The monomer–dimer gas on the triakis triangular lattice with two types of bond

The infinite triakis triangular lattice has sites A, B and C in each cell (r₁,r₂). With a bare letter meaning cell 0, the bonds of type 1 are the translates of A–B, A–B(−1,0), A–B(0,−1), B–C, B–C(−1,0) and B–C(0,−1); those of type 2 are the translates of B–B(1,0), B–B(0,1) and B–B(1,−1). Dimers cover bonds, no two sharing a site, with activity z on type 1 and 2z on type 2, where z = 1/4. Bound the pressure p = lim (ln Z)/N per site.

Bounds are rounded outwards (lower ones down, upper ones up), and the gaps between them come from the printed numbers.

By Heilmann–Lieb the matching polynomial's roots are real, with squares x ≤ 4×17 = 68, as a path continues along bonds of total weight at most 17. So p is the mean of g(x) = ½ ln(1 + (1/4)x), whose derivatives alternate in sign. By Godsil, ⟨xᵏ⟩ counts closed walks of length 2k on the tree of self-avoiding paths, each outward step weighted by its activity over z.

From A or C, the paths of 1, 2, … steps weigh 3, 51, 594, 6216, and the closed walks of 2, 4, … steps 3, 3² + 3×17 = 60, 3³ + 2×3×51 + 3×17² + 594 = 1794, then 62880 and 2388516.
From B, the paths of 1, 2, … steps weigh 18, 204, 2124, 21228, and the closed walks of 2, 4, … steps 18, 18² + 6×2 + 6×2×16 = 528, 18³ + 2×18×204 + 6×2² + 6×2×16² + 2124 = 18396, then 696912 and 27724872.
With eight rings of 3 bonds per cell, of total weight 28, the mean first departs from that on the tree of all non-reversing paths at k = 3: 7384 − 6×28/3 = 7328.

For k = 0, 1, …, the moments mₖ = ⟨xᵏ⟩ begin 1, 8, 216, 7328, 274224, 10833968, 443011760, 18550927872. The means of (68 − x)xᵏ begin 60, 328, 7360, 224080, 7813264, 293698064.

A Gauss, Radau or Lobatto rule replaces the spectrum by a few weighted nodes with the same moments up to order K, fixing none, one or both ends of x's range as nodes. The others are the roots of a polynomial that is orthogonal under the weight which vanishes at those ends. The rule integrates a Hermite interpolant of g, whose remainder has one sign, so rules with a node at 0 give lower bounds and the others upper bounds.
K = 1: Lobatto gives (15/17) g(0) + (2/17) g(68), so p ≥ 0.170.
   Gauss gives g(8), so p ≤ 0.550.
K = 2: Radau gives (19/27) g(0) + (8/27) g(27), so p ≥ 0.303.
   Radau gives (450/469) g(82/15) + (19/469) g(68) ≈ 0.413 + 0.059, so p ≤ 0.472.
K = 3: Lobatto gives (307/460) g(0) + 0.32083 g(920/41) + (11/934) g(68) ≈ 0 + 0.30295 + 0.01702, so p ≥ 0.319.
   Gauss, from the roots of 19x² − 700x + 1496, gives 0.8228 g(2.278) + 0.1772 g(34.56) ≈ 0.1854 + 0.2008, so p ≤ 0.387.
K = 4: Radau, from the roots of 187x² − 9546x + 86450, gives 0.58385 g(0) + 0.30338 g(11.77) + 0.11277 g(39.28) ≈ 0 + 0.208 + 0.134, so p ≥ 0.342.
   Radau, from the roots of 5219x² − 172355x + 302010, gives 0.7954 g(1.857) + 0.2006 g(31.17) + 0.003970 g(68) ≈ 0.152 + 0.218 + 0.006, so p ≤ 0.376.
K = 5: Lobatto, from the roots of 50335x² − 2378963x + 18994210, gives 0.56505 g(0) + 0.30344 g(10.175) + 0.13037 g(37.09) + 0.0011364 g(68) ≈ 0 + 0.1920 + 0.1518 + 0.0016, so p ≥ 0.345.
   Gauss, from the roots of 25237x³ − 1553205x² + 21426650x − 20857656, gives 0.7158 g(1.052) + 0.2013 g(18.87) + 0.08285 g(41.62) ≈ 0.084 + 0.175 + 0.101, so p ≤ 0.360.

Gaps are relative to the last row's midpoint, p ≈ 0.353.
K | p ≥ | p ≤ | gap/p
6 | 0.3502 | 0.3579 | 2.2%
7 | 0.3509 | 0.3545 | 1.0%
8 | 0.3521 | 0.3540 | 0.54%
These rules and 8 exact moments took 0.6 s. The Mayer series begins 1 − 27/8 + 229/12 − 17139/128 ≈ −117.2, with growing terms. At K = 8, knowing only x ≤ 136 gives p ≤ 0.3543, and having no ceiling p ≤ 0.3545, which multiply the gap by 1.2 and 1.3.

The covered share of the sites is ρ = ⟨zx/(1 + zx)⟩. Its derivatives in x alternate too, and the rules without the top node are Padé approximants. These are the first few.
ρ ≤ 8z/(1 + 8z) ≤ 0.6667
ρ ≥ 8z/(1 + 27z) ≥ 0.2580
ρ ≤ (152z + 1496z²)/(19 + 700z + 1496z²) ≤ 0.4574
ρ ≥ (1496z + 35976z²)/(187 + 9546z + 86450z²) ≥ 0.3287
ρ ≤ (201896z + 6974448z² + 20857656z³)/(25237 + 1553205z + 21426650z² + 20857656z³) ≤ 0.3908
K = 8 gives 0.358 ≤ ρ ≤ 0.369. The Bethe approximation, which ignores rings, gives p ≈ 0.3533, and that is not excluded by the bounds.